A lower bound on the ²P energy of Cu²⁶⁺, starting from three moments of the distance between electrons

In Cu²⁶⁺, N = 3 electrons move around a fixed nucleus of charge Z = 29. In atomic units their nonrelativistic Hamiltonian is H = Σ h_i + Σ 1/r_ij, with h = −½∇² − Z/r and the second sum over the 3 pairs. We bound E, the lowest energy with total spin S = 1/2, orbital angular momentum L = 1 and even parity, in the continuum and not just in a basis set. H conserves those and the z components of S and L, so we fix them all. States and levels of H always mean those of this sector. Working is shown rounded, but the final bounds have been verified in interval arithmetic from the exact integrals. Bounds on E are rounded outwards, and the windows between them come from the printed numbers. Some other working uses unrounded values, so its last digits may not match, and a number printed as zero may only be small.

Shells and pairs
The levels of h are −Z²/2n², which is −420.5 for the K shell (1s) and −105.125 for the L shell (2s and 2p). Call everything orthogonal to them external, or X. There h ≥ −Z²/18 = −46.72. With two K electrons, the remaining one would need l = 1, which has odd parity. The lowest occupation of the shells is KL², with a one-electron energy of −(3/4)Z² = −630.75. Its only ²P term comes from the configuration 1s 2p².

The mean of any function of r₁₂ in a pair state is a combination of the direct and exchange radial integrals F^k and G^k of its k-th Legendre component. For Z = 1 these are:
integral | r₁₂ | 1/r₁₂ | 1/r₁₂²
F⁰(1s,2s) | 1007/162 | 17/81 | 0.09007
G⁰(1s,2s) | −896/19683 | 16/729 | 512/10935
F⁰(1s,2p) | 2549/486 | 59/243 | 0.08833
G¹(1s,2p) | −896/2187 | 112/2187 | 256/3645
F⁰(2p,2p) | 1815/256 | 93/512 | 11/210
F²(2p,2p) | −165/256 | 45/512 | 2/21

They scale as 1/Z, Z and Z². Here are the pair states at Z = 29, with the mean number of pairs that the ²P term has in each.
pair | number | integrals | ⟨r₁₂⟩ | ⟨1/r₁₂⟩ | ⟨1/r₁₂²⟩
1s2s ¹S | 0 | F⁰ + G⁰ | 0.2128 | 6.723 | 115.1
1s2s ³S | 0 | F⁰ − G⁰ | 0.2159 | 5.450 | 36.37
1s2p ¹P° | 3/2 | F⁰ + (1/3)G¹ | 0.1761 | 7.536 | 93.97
1s2p ³P° | 1/2 | F⁰ − (1/3)G¹ | 0.1856 | 6.546 | 54.60
2p² ³P | 1 | F⁰ − (1/5)F² | 0.2489 | 4.758 | 28.03

The upper bound
Summed over the pairs, the repulsion is (3/2)·7.536 + (1/2)·6.546 + 4.758 = 19.34, so the hydrogenic state has the energy −611.41. With Z − q in place of Z in its orbitals, it has −(3/4)(Z² − q²) + 0.6667(Z − q). That is least at q = 0.444, and gives E ≤ −611.56. Hydrogenic orbitals with the separate charges 29 for 1s and 27.7 for 2p give E ≤ −611.85.

A first lower bound
Bazley's inequality says that 1/r₁₂ ≥ Π(Π r₁₂ Π)⁻¹Π for any projector Π on pair states. For each pair we may choose Π according to where the other electrons are, since that commutes with everything that acts on the pair. Take Π to project on the KL or LL pair states, whichever makes the number of K electrons 1, and Π = 0 if neither does. The resulting Hamiltonian conserves the occupation of the shells. With one K electron, each pair within the K and L shells keeps a repulsion of 1/⟨r₁₂⟩. All other pairs keep nothing.

In KL² the repulsion kept is (3/2)·5.677 + (1/2)·5.389 + 4.017 = 15.23, which gives an energy of −615.52. Each other occupation that occurs in the sector has a floor under its energy.
occupation | one-electron energy ≥ | lowest term | repulsion kept | floor
KLX | −572.35 | 1s 2s ³S | 4.63 | −567.72
KX² | −513.94 | – | 0 | −513.94
L³ | −315.38 | – | 0 | −315.38
L²X | −256.97 | – | 0 | −256.97
LX² | −198.57 | – | 0 | −198.57
The only remaining occupation that symmetry doesn't rule out is X³, with a floor of −140.17.
Every floor is higher, so E ≥ −615.53.

Spending the spare energy
The other occupations have energy to spare, and we can trade it for more repulsion in the lowest one. Write V = 1/r₁₂, W = Π(Π r₁₂ Π)⁻¹Π and Q = 1 − Π. Bazley's inequality loses Δ = ΠVΠ − W. For any operator Y, expanding (1 − r₁₂Y)†V(1 − r₁₂Y) ≥ 0 gives V ≥ Y + Y† − Y†r₁₂Y. With Y = (1 − τ)W + τVΠ, that is V ≥ ΠVΠ − (1 − τ)²Δ + τ(QVΠ + ΠVQ). The last term takes the pair out of Π, and we remove it by completing a square with any κ > 0:
V ≥ ΠVΠ − (1 − τ)²Δ − τ²σ²/κ − κQ, where σ² = ΠV²Π − (ΠVΠ)².
The best τ is Δκ/(Δκ + σ²), which recovers τΔ. In return, a pair that is outside Π now attracts with strength κ. We use this only where the other electrons' shells are those of KL² less a pair in Π, with its own κ and τ for KL and LL pairs, and keep Bazley's inequality elsewhere.

For example, 1s2p ¹P° has Δ = 7.536 − 1/0.1761 = 1.86 and σ² = 93.97 − 7.536² = 37.2. For small κ a class of pairs recovers about κΔ²/σ². Q can be divided as well. Let a pair with both electrons external pay κ′ in place of κ. If σ′² is the share of σ² that comes from such states, then σ²/κ becomes (σ² − σ′²)/κ + σ′²/κ′. Finding σ′² takes further exact integrals, beyond the three moments. Summed over the pairs:
pairs | Δ | σ² | σ′² | Δ²/σ²
KL | 3.37 | 61.6 | 25.7 | 0.18
LL | 0.740 | 5.40 | 3.03 | 0.10

Each other occupation pays for every pair whose removal leaves the same shells as removing a pair from KL². Its spare energy, the height of its floor above −615.52, has to cover both that payment and the gain in the bound.
occupation | spare energy | payment
KLX | 47.81 | κ_KL + κ_LL
KX² | 101.6 | κ′_LL
L³ | 300.1 | 3κ_KL
L²X | 358.6 | 2κ_KL
LX² | 417.0 | κ′_KL

The occupation with the least to spare for each payment is KLX. A unit of its spare energy buys at first 0.18 from KL pairs or 0.10 from LL pairs, if κ′ = κ. We optimize the prices in several forms, to two digits, and note which occupation has the least left over.
form | κ_KL | κ_LL | κ′_KL | κ′_LL | least left over | gain
all equal | 22 | 22 | 22 | 22 | KLX | 2.39
only KL pairs | 45 | 0 | 45 | 0 | KLX | 2.39
only LL pairs | 0 | 47 | 0 | 47 | KLX | 0.64
κ′ = κ in each class | 36 | 8.9 | 36 | 8.9 | KLX | 2.64
all free | 36 | 8.7 | 410 | 98 | KLX | 3.09

The proof
KL pairs: σ²/κ is 36.0/36 + 25.7/410 = 1.06, so take τ = 0.76 ≈ 3.37/(3.37 + 1.06). The loss is 0.24²·3.37 + 0.76²·1.06 = 0.807.
LL pairs: σ²/κ is 2.36/8.7 + 3.03/98 = 0.303, so take τ = 0.71 ≈ 0.740/(0.740 + 0.303). The loss is 0.29²·0.740 + 0.71²·0.303 = 0.215.
So KL² keeps a repulsion of 19.34 − 1.03 = 18.31, for an energy of −612.44. After paying, the lowest other floors are −567.72 − 36 − 8.7 = −612.42 for KLX, −513.94 − 98 = −611.94 for KX² and −198.57 − 410 = −608.57 for LX².

Result
−612.44 ≤ E ≤ −611.85. The window of 0.59 is 3.1% of the hydrogenic state's repulsion, where Bazley's inequality alone left 3.68. For comparison, we try the hydrogenic states of two other terms, each at its best q. Both come out below our window, and the higher is 1s 2p² ⁴P. It has a repulsion of 0.6155Z, so with q = 0.410 its energy is at most −613.02. That proves that the lowest ²P state lies at least 0.58 above the lowest ⁴P state.